Cutting a C₁₂H₁₂ non-Kekulé diradical with one hexagon into fragments: lower bounds in the Hubbard model

The molecule is C₁₂H₁₂, with the SMILES [CH2]C1=CC(=C)C(=CC=C)C([CH2])=C1. Its 12 carbons, numbered in that order, have one π orbital each, and the 12 bonds are 1–2–3–4–5, 6–7–8–9, 10–11, 2–12, 4–6, 6–10 and 10–12. The Hamiltonian is H = −t Σ hᵢⱼ + U Σ nᵢ↑nᵢ↓, where hᵢⱼ = Σσ (c†ᵢσ cⱼσ + h.c.) hops along a bond. Here t = 1 and U = 6, so energies are in units of t.

We bound E₀, the lowest energy of this finite lattice model with 12 π electrons, using interacting pieces of at most six atoms.

Bounds are rounded outwards (lower ones down, upper ones up). Gaps and percentages come from the printed numbers.

From above, the best determinant found, with Sᶻ = 1, gives −3.856 and a Lanczos vector of spin 1 over 853,776 determinants gives E₀ ≤ −4.843, with a hopping energy of −8.85. For a lower bound, put xᵢ = nᵢ − 1 and qᵢ = xᵢ²/2. Since Σxᵢ = 0, the on-site terms equal 6Σqᵢ. If H is cut into pieces, E₀ is at least the sum of their lowest eigenvalues, each taken over all electron numbers N and spins S (Anderson's bound).

Start with the hexagons with linking pieces. A linking piece is a bond that those rings miss, with its neighbours if that makes at most six. Each term is shared equally among those of the six pieces that contain it. Like pieces share a row.

piece | how many | N, S | energy ≥
−h₁₂ − (1/2)(h₂₃ + h₂,₁₂) + 6q₁ + 3q₂ + 2(q₃ + q₁₂) | 1 | 4, 1 | −1.0082
−0.5(h₂₃ + h₂,₁₂ + h₃₄ + h₁₀,₁₂) − (1/3)(h₄₆ + h₆,₁₀) + 3q₂ + 2(q₃ + q₄ + q₁₀ + q₁₂) + 1.2q₆ | 1 | 6, 0 | −1.4862
−0.5h₃₄ − h₄₅ − (1/3)h₄₆ + 2(q₃ + q₄) + 6q₅ + 1.2q₆ | 2 | 4, 1 | −1.0365
−(1/3)(h₄₆ + h₆,₁₀) − 0.5(h₆₇ + h₇₈) + 2(q₄ + q₁₀) + 1.2q₆ + 3(q₇ + q₈) | 1 | 5, 1/2 | −0.8168
−0.5(h₆₇ + h₇₈) − h₈₉ + 1.2q₆ + 3(q₇ + q₈) + 6q₉ | 1 | 4, 0 | −1.2507

So E₀ ≥ −1.0082 − 1.4862 − 2×1.0365 − 0.8168 − 1.2507 = −6.6349. The pieces' ground states disagree: ⟨h₆₇⟩ is 0.77 in {4, 6, 7, 8, 10} but 1.36 in {6, 7, 8, 9} (the symmetry-averaged trial state has 0.87), and ⟨q₆⟩ is 0.020 in {3, 4, 5, 6} but 0.103 in {4, 6, 7, 8, 10} (the trial state has 0.074). Moving a little of a term to the piece where it contributes the higher energy raises the sum.

The next table tunes the shares, then adds a free-electron piece that spans the whole graph (its minimum is −Σ|one-electron levels|), and then lets overlapping pieces trade terms Sᵢ·Sⱼ, xᵢxⱼ and longer hops that cancel in the sum. A piece that lies inside a larger one is dropped.

pieces | how many | atoms in each | equal | tuned | free piece | trades | gap/hopping energy | seconds
bonds | 12 | 2 | −12.261 | −12.001 | −10.345 | −10.345 | 62% | 0.6
stars (an atom and its neighbours) | 8 | 3–4 | −6.968 | −5.671 | −5.671 | −5.566 | 8.2% | 1.2
connected triples | 16 | 3 | −7.807 | −6.909 | −6.909 | −6.781 | 22% | 1.5
hexagons with linking pieces | 6 | 4–6 | −6.635 | −5.495 | −5.495 | −5.297 | 5.1% | 5.1
connected sets of four | 23 | 4 | −7.811 | −5.575 | −5.575 | −5.362 | 5.9% | 5.2
bonds with all their neighbours | 8 | 4–6 | −6.722 | −5.269 | −5.269 | −5.171 | 3.7% | 7.6

For the bonds with all their neighbours, the three steps remove 77%, 0% and 5% of the equal shares' gap.

Here is a whole certificate on the bonds with all their neighbours, with the shares from the column “tuned” rounded. One piece is left with no terms. Copies are images under the symmetry (3↔12, 4↔10, 5↔11). A piece's slack is its mean in the symmetry-averaged trial state less its bound.

piece | copies | N, S | energy ≥ | slack
−0.5(h₁₂ + h₂₃) − 0.35h₂,₁₂ − 0.2h₃₄ + 3q₁ + 3.1q₂ + 2.95q₃ − 0.1q₄ + 0.35q₁₂ | 2 | 5, 1/2 | −0.668 | 0.060
−0.15h₂₃ − 0.45h₃₄ − 0.5h₄₅ − 0.25h₄₆ − 0.1q₂ + 2.45q₃ + 2.9q₄ + 3.1q₅ + 0.15q₆ | 2 | 4, 1 or 6, 1 | −0.570 | 0.052
−0.35h₃₄ − 0.5h₄₅ − 0.55h₄₆ − 0.3h₆₇ − 0.2h₆,₁₀ + 0.25q₃ + 3.25q₄ + 2.9q₅ + 3q₆ + 0.45q₇ − 0.05q₁₀ | 2 | 6, 0 | −0.838 | 0.089
−0.4h₆₇ − (h₇₈ + h₈₉) − 0.3q₆ + 5.1q₇ + 6(q₈ + q₉) | 1 | 3, 1/2 or 5, 1/2 | −1.150 | 0.056

So E₀ ≥ −2×0.668 − 2×0.570 − 2×0.838 − 1.150 = −5.302. The slacks of all copies add up to 0.458, which is this certificate's gap up to rounding, and 39% of that lies in the piece on {3, 4, 5, 6, 7, 10} and its image. The best entry in the table of all the cuts gives −5.171 ≤ E₀ ≤ −4.843.